Is there a gap in a qutrit chain with the moves 10 ↔ 20 and 11 ↔ 21?

Each site of an infinite chain has the states |0⟩, |1⟩, |2⟩, and H = Σhᵢ, where hᵢ acts on 2 consecutive sites as P₁ + P₂, with orthogonal projectors on
P₁: 2|10⟩ − 3|20⟩
P₂: |11⟩ − |21⟩
Bound Δ, the infimum of the positive spectrum over all finite defects and domain walls between zero-energy states.

All bounds are rounded outwards (lower ones down, upper ones up). The percentage width comes from the printed bounds, as does the percentage after “at least”, which is rounded down.

The moves conserve the count N(1) + N(2). Up to period 3, the repeating patterns on which no term acts are 0 and 2.

Upper bounds. H maps a finite defect in such patterns only to other shapes and positions of it, and any positive level among these is at least Δ. A search of hundreds of defects for low levels gave these examples:
- …000 11 000…, …000 21 000…, …000 12 000… and …000 22 000… form a closed class, which stays in place. On it 26H = [[21,−13,−12,0], [−13,21,0,−12], [−12,0,18,0], [0,−12,0,18]]. Here there is 1 zero mode, and the next level is (13 − 2√13)/13 ≤ 0.4453.
- …000 111 222…, …000 211 222…, …000 121 222… and …000 221 222… form a closed class, which stays in place. On it 2H = [[2,−1,−1,0], [−1,2,0,−1], [−1,0,1,0], [0,−1,0,1]]. Here there is 1 zero mode, and the next level is (2 − √2)/2 ≤ 0.2929.
- …000 111111 222… belongs to a closed class of 32 shapes, which stays in place. Here there is 1 zero mode, and the next level is at most 0.07811.
- …222 1 222… reaches more than 1000 shapes. Keeping 3, 10, 40, 200, 1000 of them, always adding the narrowest neighbour (widths up to 3, 5, 7, 9, 11), and minimizing ⟨H²⟩/⟨H⟩, which ignores zero modes, gives Δ ≤ 0.260, 0.125, 0.0785, 0.0580, 0.0494.

On 3 sites, h₁+h₂ splits the strings on which it acts into connected classes:
010 020 (and 5 more with this spectrum): [[4,−6], [−6,9]]/13, eigenvalues 0, 1
110 120 210 220: [[21,−12,−13,0], [−12,18,0,0], [−13,0,21,−12], [0,0,−12,18]]/26, characteristic polynomial x(x − 1)(13x² − 26x + 9), eigenvalues 0, (13 − 2√13)/13, 1, (13 + 2√13)/13
111 121 211 221: [[2,−1,−1,0], [−1,1,0,0], [−1,0,2,−1], [0,0,−1,1]]/2, characteristic polynomial x(x − 1)(2x² − 4x + 1), eigenvalues 0, (2 − √2)/2, 1, (2 + √2)/2

Lower bounds. Let εₘ be the least nonzero level of m consecutive terms with open ends. Terms more than 1 apart commute, so their products are ≥ 0, and ‖h‖ ≤ 1. Squaring the block and adding its translates, as Knabe did, then gives Δ ≥ (mεₘ − 1)/(m − 1), which no length below makes positive. More flexibly, a semidefinite program makes Σᵢⱼhᵢhⱼ/(m − |i − j|) − γΣhᵢ/m + Y⊗1 − 1⊗Y ≥ 0 on the block, where Y acts on the excited states of m − 1 terms, within each class of strings that they connect. Over all translates Y cancels and only distant products are missing, so H² ≥ γH and Δ ≥ γ.
m | largest matrix | εₘ ≥ | in the class of | unknowns in Y | γ | seconds
2 | 4 | 0.2928 | 111 | 2 | fails (≈ −0.41) | 0.01
3 | 8 | 0.1453 | 1111 | 18 | fails (≈ −0.035) | 0.02
4 | 16 | 0.1002 | 11111 | 116 | 0.00418 | 0.2
5 | 32 | 0.0781 | 111111 | 660 | 0.0202 | 0.6
6 | 64 | 0.0659 | 1111111 | 3542 | 0.0268 | 9
7 | 128 | 0.0582 | 11111111 | – | not run | 0.3
8 | 256 | 0.0530 | 111111111 | – | not run | 0.9

What mattered at m = 5. Each version of that inequality is limited by a worst block state (uncertified), whose products at distance 0, 1, … add up to about the best γ, in units of its energy. With Y = 0 it has 10, 26, 28, 26, 10% of its energy on successive terms, whereas Y forces equal shares.
version | % of its energy in the leading parts of h | products by distance | γ
Y = 0 | P₂: 100 | 1.000, −1.231, 0.109, 0.007, 0.001 | none
no products beyond distance 1 | P₂: 100 | 1.000, −1.176 | none
full | P₂: 100 | 1.0000, −1.0866, 0.0945, 0.0101, 0.0022 | 0.0202

So 0.0268 ≤ Δ ≤ 0.0494, a width of 46% of the upper bound. The level ε₈ exceeds Δ by at least 7.2%.